Band minimum with Raman-type spin–orbit coupling, in a rectangular lattice with plane group pm

A spin-½ particle in the infinite plane has H = p² + 0.6 p₁σy + 0.05 σz + V, where p₁ and p₂ are the components of −i∇ along ∇x and across it (on the side of ∇y), and

V = −0.4 C₁ − 0.3 C₂ + 0.2 C₃
C₁ = cos y
C₂ = cos x cos y
C₃ = cos x sin y

The coordinates are the phases bᵢ·r of the cell's reciprocal basis, so ∇² = ∂x² + 0.75∂y², with energies in units of ħ²b₁²/2m. Reciprocal vectors G = (h, j) have integer entries, and |G|² = h² + 0.75j². Bound its least energy E₁ over all Bloch vectors. Γ is the point k = 0.

Bounds are rounded outwards (lower ones down, upper ones up), and squared distances are rounded up. Percentages come from the printed numbers.

Term by term V ≥ −(0.4×1 + 0.3×1 + 0.2×1) = −0.9, and subdividing the cell proves V ≥ v = −0.729. First bound E₀, the least energy of p² + V, whose eigenfunction is positive and so fully symmetric.

function | t = p² | mean square
f₁ = 1 | 0 | 1
f₂ = cos y | 0.75 | 1/2
f₃ = cos x | 1 | 1/2
f₄ = cos x cos y | 1.75 | 1/4
f₅ = cos x sin y | 1.75 | 1/4
f₆ = cos 2y | 3 | 1/2
f₇ = cos x cos 2y | 4 | 1/4
f₈ = cos x sin 2y | 4 | 1/4

C₁f₁ = f₂
C₂f₁ = f₄
C₃f₁ = f₅
Vf₁ = −0.4 f₂ − 0.3 f₄ + 0.2 f₅
C₁f₂ = (1/2) f₁ + (1/2) f₆
C₂f₂ = (1/2) f₃ + (1/2) f₇
C₃f₂ = (1/2) f₈
Vf₂ = −0.2 f₁ − 0.15 f₃ − 0.2 f₆ − 0.15 f₇ + 0.1 f₈

Orthogonal to f₁ and f₂, p² + V ≥ t + v ≥ 0.75 − 0.729 = 0.021. So E = −0.129 is a lower bound if the Schur complement of p² + V − E on f₁ and f₂ is nonnegative. Each other function lowers that by at most the product of its couplings over t + v − E, which leaves [[a, b], [b, c]], with
a = 0.129 − 0.0325/1.15 ≥ 0.1007
c = 0.4395 − 0.01125/0.4 − 0.02/2.4 − 0.008125/3.4 ≥ 0.4006
b = −0.2
As a > 0 and ac ≥ b², E₀ ≥ −0.129. From above, f₁ + u f₂ has energy (−0.4 u + 0.375 u²)/(1 + 0.5 u²), and u = 0.47 gives E₀ ≤ −0.094. More functions give −0.11753 ≤ E₀ ≤ −0.11752.

Without V the least energy is min [p² − √(0.36 p² + 0.0025)] = −349/3600, so E₁ ≥ −0.8260. Multiplying the minimizing spinor plane wave by that eigenfunction gives E₁ ≤ E₀ − 349/3600 ≤ −0.2144. Completing squares, H = (p₁ + 0.3σy)² + p₂² − 0.09 + 0.05σz + V. A gauge field, even a matrix one, can't bring the kinetic energy below that of the spinor's modulus, so this diamagnetic inequality gives E₁ ≥ E₀ − 0.09 − 0.05 ≥ −0.2576. Or give a share s of p² to the spin terms and the rest to V, and add the two parts' least energies. These rows include the best of s = 0.1, 0.2, …, 0.9:

s | spin part ≥ | lattice part ≥ | E₁ ≥
0.3 | −0.3021 | −0.1594 | −0.4615
0.5 | −0.1835 | −0.2066 | −0.3901
0.7 | −0.1335 | −0.2877 | −0.4212

V's symmetries, with the spin turned to match and time reversed for each reflection, leave 1/2 of the zone, a quadrilateral with corners X = (1/2, 0), X′ = (−1/2, 0), S = (1/2, 1/2) and S′ = (−1/2, 1/2). Keep 82 spinor waves, and use H ≥ p² − 0.6 |p| − 0.779 on the rest, with |p| ≥ |G| − max |k|, in a Schur complement at energy 0.5, to get a lower matrix. Cut the domain into cells, and let μ be the lower matrix's least eigenvalue at k, which is at most the lowest band there. For any point c, μ − |k − c|² is concave in k, so its least value at the corners bounds the whole cell. With rounded entries, eight triangles give E₁ ≥ −0.2446:

corners | μ there | c | squared distance to c | least difference
(−1/4, 1/8), X′, S′ | −0.2074, −0.1843, −0.1320 | (−0.37, 0.18) | 0.0167, 0.0412, 0.0937 | −0.2257
(0, 0), X′, (0, 1/4) | −0.1729, −0.1843, −0.1490 | (−0.26, 0.06) | 0.0703, 0.0603, 0.0947 | −0.2446
(0, 1/4), (−1/4, 1/8), S′ | −0.1490, −0.2074, −0.1320 | (−0.27, 0.27) | 0.0732, 0.0162, 0.0926 | −0.2246
(0, 1/4), (0, 1/2), S′ | −0.1490, −0.1189, −0.1320 | (−0.24, 0.37) | 0.0684, 0.0703, 0.0803 | −0.2174
(0, 1/4), S, (0, 1/2) | −0.1490, −0.1320, −0.1189 | (0.24, 0.37) | 0.0684, 0.0803, 0.0703 | −0.2174
(1/4, 1/8), S, (0, 1/4) | −0.2074, −0.1320, −0.1490 | (0.27, 0.27) | 0.0162, 0.0926, 0.0732 | −0.2246
X, (0, 0), (0, 1/4) | −0.1843, −0.1729, −0.1490 | (0.26, 0.06) | 0.0603, 0.0703, 0.0947 | −0.2446
X, S, (1/4, 1/8) | −0.1843, −0.1320, −0.2074 | (0.37, 0.18) | 0.0412, 0.0937, 0.0167 | −0.2257

Ritz's value at about (−0.288, 0), found by the bisection below, gives E₁ ≤ −0.215315. The slack is the distance to the best upper bound, as a share of E₀ − E₁ ≈ 0.0978. Now bisect the worst cell repeatedly, each half keeping its parent's bound if that is better. Here the corner values and distances aren't rounded.

method | E₁ ≥ | slack | time
diamagnetic | −0.2576 | 43% | –
sharing, s = 0.5 | −0.3901 | 179% | –
two triangles | −0.4587 | 249% | 14 ms
eight triangles | −0.2440 | 29% | 73 ms
30 triangles | −0.21592 | 0.62% | 0.3 s
120 triangles | −0.215316 | 0.0010% | 1.3 s

So −0.215316 ≤ E₁ ≤ −0.215315. At Γ the band is at least −0.1729, so the minimum isn't there. The spin terms gain between 1.00 and 1.01 times what they do without V. At other couplings:

spin–orbit terms times | E₀ − E₁ | without V | a near-best k
0.5 | [0.0510, 0.0511] | 0.0500 | (0, 0)
1 | [0.0977, 0.0978] | 0.0969 | (−0.29, 0)
1.5 | [0.2100, 0.2101] | 0.2056 | (0.50, 0)